Power iteration with two-sided bounds for the Bose–Hubbard model on a triangle

The bonds ⟨ij⟩ are 1–2, 1–3, 2–3. N bosons have H = −Σ t(bᵢ†bⱼ + bⱼ†bᵢ) + Σ U nᵢ(nᵢ − 1)/2. Enclose the lowest eigenvalue E₀ for
  (a) N = 4; t = 1; U = 2
  (b) N = 4; t = 1; U = 1
  (c) N = 4; t = 3; U = 1
  (d) N = 4; t = 1; U = −1

Bounds are rounded outwards (lower ones down, upper ones up). Percentages come from the rounded numbers as printed.

(a) Use the symmetric wavefunction ψ of the N positions, labelled by the sites' occupations. A hop from a site with n bosons then carries a factor n. No off-diagonal element is positive, so by Perron–Frobenius some ground state is nonnegative and has every symmetry. Up to the site permutations (1 2 3) and (1 2), the amplitudes (with their weights) are ψ₁ on 400 (3), ψ₂ on 310 (24), ψ₃ on 220 (18), ψ₄ on 211 (36). The weight w counts the configurations that share an amplitude, times N!/Π nᵢ!. H is symmetric for the squared norm Σ wψ², and ⟨H⟩ = Σ wψ(Hψ)/Σ wψ². On the amplitudes, H acts as
  (Hψ)₁ = 12ψ₁ − 8ψ₂
  (Hψ)₂ = −ψ₁ + 5ψ₂ − 3ψ₃ − 3ψ₄
  (Hψ)₃ = −4ψ₂ + 4ψ₃ − 4ψ₄
  (Hψ)₄ = −2ψ₂ − 2ψ₃ − 2ψ₄

For any positive ψ, E₀ lies between the least and the greatest ratio Hψ/ψ (Collatz–Wielandt), taken entry by entry. A well-chosen constant minus H amplifies the ground state. Apply 9 − H repeatedly, removing common factors. Each row gives valid bounds, rounded outwards, with the first entry that sets each, and the best are kept:
ψ | Hψ | least ratio | greatest ratio
(1, 1, 1, 1) | (4, −2, −4, −6) | −6.0000 (ψ₄) | 4.0000 (ψ₁)
(5, 11, 13, 15) | (−28, −34, −52, −78) | −5.6000 (ψ₁) | −3.0909 (ψ₂)
(73, 133, 169, 213) | (−188, −554, −708, −1030) | −4.8357 (ψ₄) | −2.5753 (ψ₁)
The last ψ has ⟨H⟩ = −11861316/2587905 ≤ −4.5833.

Hence −4.8357 ≤ E₀ ≤ −4.5833, a gap of 3.8% of the trial energy's depth below the best unsymmetrized configuration (at 2). Numerically (uncertified) E₀ ≈ −4.5986, so the lower bound has 94% of the slack.

(b) Now
  (Hψ)₁ = 6ψ₁ − 8ψ₂
  (Hψ)₂ = −ψ₁ + 2ψ₂ − 3ψ₃ − 3ψ₄
  (Hψ)₃ = −4ψ₂ + 2ψ₃ − 4ψ₄
  (Hψ)₄ = −2ψ₂ − 2ψ₃ − 3ψ₄

Apply 4 − H repeatedly:
ψ | Hψ | least ratio | greatest ratio
(1, 1, 1, 1) | (−2, −5, −6, −7) | −7.0000 (ψ₄) | −2.0000 (ψ₁)
(6, 9, 10, 11) | (−36, −51, −60, −71) | −6.4546 (ψ₄) | −5.6666 (ψ₂)
(60, 87, 100, 115) | (−336, −531, −608, −719) | −6.2522 (ψ₄) | −5.6000 (ψ₁)
(192, 293, 336, 393) | (−1192, −1793, −2072, −2437) | −6.2084 (ψ₁) | −6.1194 (ψ₂)
The last ψ has ⟨H⟩ = −60305100/9763260 ≤ −6.1767.

Hence −6.2084 ≤ E₀ ≤ −6.1767, a gap of 0.44% of the trial energy's depth below the best unsymmetrized configuration (at 1). Numerically E₀ ≈ −6.1769, so the lower bound has over 99% of the slack.

(c) Now
  (Hψ)₁ = 6ψ₁ − 24ψ₂
  (Hψ)₂ = −3ψ₁ − 9ψ₃ − 9ψ₄
  (Hψ)₃ = −12ψ₂ + 2ψ₃ − 12ψ₄
  (Hψ)₄ = −6ψ₂ − 6ψ₃ − 11ψ₄

Apply 3 − H repeatedly:
ψ | Hψ | least ratio | greatest ratio
(1, 1, 1, 1) | (−18, −21, −22, −23) | −23.0000 (ψ₄) | −18.0000 (ψ₁)
(21, 24, 25, 26) | (−450, −522, −550, −580) | −22.3077 (ψ₄) | −21.4285 (ψ₁)
(513, 594, 625, 658) | (−11178, −13086, −13774, −14552) | −22.1156 (ψ₄) | −21.7894 (ψ₁)
The last ψ has ⟨H⟩ = −703422234/31875525 ≤ −22.0677.

Hence −22.1156 ≤ E₀ ≤ −22.0677, a gap of 0.21% of the trial energy's depth below the best unsymmetrized configuration (at 1). Numerically E₀ ≈ −22.0680, so the lower bound has over 99% of the slack.

(d) Now
  (Hψ)₁ = −6ψ₁ − 8ψ₂
  (Hψ)₂ = −ψ₁ − 4ψ₂ − 3ψ₃ − 3ψ₄
  (Hψ)₃ = −4ψ₂ − 2ψ₃ − 4ψ₄
  (Hψ)₄ = −2ψ₂ − 2ψ₃ − 5ψ₄

Apply −4 − H repeatedly:
ψ | Hψ | least ratio | greatest ratio
(1, 1, 1, 1) | (−14, −11, −10, −9) | −14.0000 (ψ₁) | −9.0000 (ψ₄)
(10, 7, 6, 5) | (−116, −71, −60, −51) | −11.6000 (ψ₁) | −10.0000 (ψ₃)
(76, 43, 36, 31) | (−800, −449, −368, −313) | −10.5264 (ψ₁) | −10.0967 (ψ₄)
(496, 277, 224, 189) | (−5192, −2843, −2312, −1947) | −10.4678 (ψ₁) | −10.2635 (ψ₂)
The last ψ has ⟨H⟩ = −49195332/4768668 ≤ −10.3163.

Hence −10.4678 ≤ E₀ ≤ −10.3163, a gap of 3.5% of the trial energy's depth below the best unsymmetrized configuration (at −6). Numerically E₀ ≈ −10.3172, so the lower bound has over 99% of the slack.